The one-dimensional exponential model of H₃

Three electrons on a continuous line repel by w(r) = exp(−r/3), in atomic units. Fixed nuclei of charges 1, 1 and 1 at x = −2.25, −0.75 and 2.25 attract each with v(x) = −exp(−|x + 2.25|/3) − exp(−|x + 0.75|/3) − exp(−|x − 2.25|/3). E is the lowest doublet, and E′ the second doublet. Nuclear repulsion is not included.

Bounds, including those on v, orbital energies and Onsager's cost, are rounded outwards (lower ones down, upper ones up). Gaps and the percentage recovered come from the printed numbers.

Cutting the line at ±15 with Neumann conditions can only lower E, and v ≥ −0.027 outside. With one, two or three electrons out there, their repulsion dropped and the rest bounded as below, the energy is at least −2.744 − 0.027 = −2.771, −1.679 − 2 × 0.027 = −1.733 or −3 × 0.027 = −0.081. So a lower bound for |x| < 15 holds on the whole line, up to −2.771.

At the nuclei, v(−2.25) = −1 − exp(−0.5) − exp(−1.5) = −1.830, v(−0.75) = −exp(−0.5) − 1 − exp(−1) = −1.974 and v(2.25) = −exp(−1.5) − exp(−1) − 1 = −1.591. Inside the cuts, orbitals 1 to 5 have energies of at least −1.679, −1.327, −1.022, −0.696, −0.475. Dropping w gives E ≥ −2 × 1.679 − 1.327 = −4.685.

Onsager: w is positive definite, so the three electrons with countercharges 0.8, 0.8 and 0.8 at −2.25, −0.75 and 2.25 have energy ≥ 0, self-terms included. In place of their repulsion, v becomes −0.2 exp(−|x + 2.25|/3) − 0.2 exp(−|x + 0.75|/3) − 0.2 exp(−|x − 2.25|/3), at a cost of ½(3 + 0.8² + 0.8² + 0.8²)w(0) + 0.64w(1.5) + 0.64w(3) + 0.64w(4.5) ≤ 3.227. The new levels inside the cuts give E ≥ −2 × 0.294 − 0.158 − 3.227 = −3.973, recovering 50% of w's effect (about 1.42).

A preliminary trial state gives E ≤ −3.26. Bazley's inequality w ≥ P[P(w + c)⁻¹P]⁻¹P − c holds for any projection P and shift c > 0. If P keeps the orbital products with energy under the cutoff −3.26 + 3c, all others stay at or above −3.26, and a finite matrix gives the bound. Projected singly, the pairs in the orbitals (1,1,2), even or odd under exchange, would trade means for harmonic means:
pair | number | ⟨w⟩ | 1/⟨1/(w + 0.02)⟩ − 0.02
(1,1) even | 1 | 0.682 | 0.612
(1,2) odd | 1.5 | 0.515 − 0.099 ≈ 0.416 | 0.358
(1,2) even | 0.5 | 0.515 + 0.099 ≈ 0.614 | 0.516
First order is about −4.685 + 0.682 + 1.5 × 0.416 + 0.5 × 0.614 ≈ −3.072. The cutoff −3.2 keeps 25 doublets and gives −3.270. The best trial state's main configurations in the first eight orbitals have these uncertified weights.
orbitals | energy | in that matrix's lowest state | in the best trial state
(1,1,2) | −2 × 1.679 − 1.327 = −4.685 | 0.6805 | 0.6787
(1,2,3) | −1.679 − 1.327 − 1.022 = −4.028 | 0.1016 | 0.1055
(1,1,3) | −2 × 1.679 − 1.022 = −4.380 | 0.1040 | 0.0978
(1,1,4) | −2 × 1.679 − 0.696 = −4.054 | 0.0828 | 0.0847
(1,3,4) | −1.679 − 1.022 − 0.696 = −3.397 | 0.0059 | 0.0071
(1,2,2) | −1.679 − 2 × 1.327 = −4.333 | 0.0086 | 0.0054
(1,1,5) | −2 × 1.679 − 0.475 = −3.833 | 0.0050 | 0.0044
all others | – | 0.0116 | 0.0164

Rayleigh–Ritz with walls at ±15 gives upper bounds, and gaps are relative to w's effect, 1.42.
c | cutoff | Neumann states | lower | upper | gap | time
0.02 | −3.2 | 25 | −3.270 | −3.257 | 0.92% | 80 ms
0.2 | −2.66 | 71 | −3.2647 | −3.2609 | 0.27% | 80 ms
0.5 | −1.76 | 239 | −3.2632 | −3.2618 | 0.099% | 0.13 s
1 | −0.26 | 1041 | −3.26258 | −3.26206 | 0.037% | 0.84 s
With fewer states, Neumann cuts at ±4 give −3.381 inside but only −3.806 outside, and walls there give −3.091. Neumann cuts at ±7 give −3.265 inside and −3.120 outside, and walls there give −3.260. Altogether −3.26258 ≤ E ≤ −3.26206.

The same method encloses the other state.
state | bound without w (inside the cuts) | main orbitals and weight | lower | upper | minus E
second doublet | −4.380 | (1,2,2), 49% | −3.06695 | −3.06660 | [0.19511, 0.19598]

Moving the three nuclei gives:
spacings | nuclear repulsion | that plus E | E′ − E
0.5, 2 | w(0.5) + w(2) + w(2.5) = 1.7945 | [−1.9206, −1.9192] | [0.2464, 0.2491]
1, 2.5 | w(1) + w(2.5) + w(3.5) = 1.4625 | [−2.0250, −2.0238] | [0.23162, 0.23372]
1.5, 3 | w(1.5) + w(3) + w(4.5) = 1.1975403 | [−2.06504, −2.06451] | [0.19511, 0.19598]
2, 3.5 | w(2) + w(3.5) + w(5.5) = 0.9847 | [−2.07037, −2.06972] | [0.15427, 0.15558]
3, 4.5 | w(3) + w(4.5) + w(7.5) = 0.6731 | [−2.04018, −2.03972] | [0.07756, 0.07826]
So along this path the total has a local minimum between (1.5, 3) and (3, 4.5).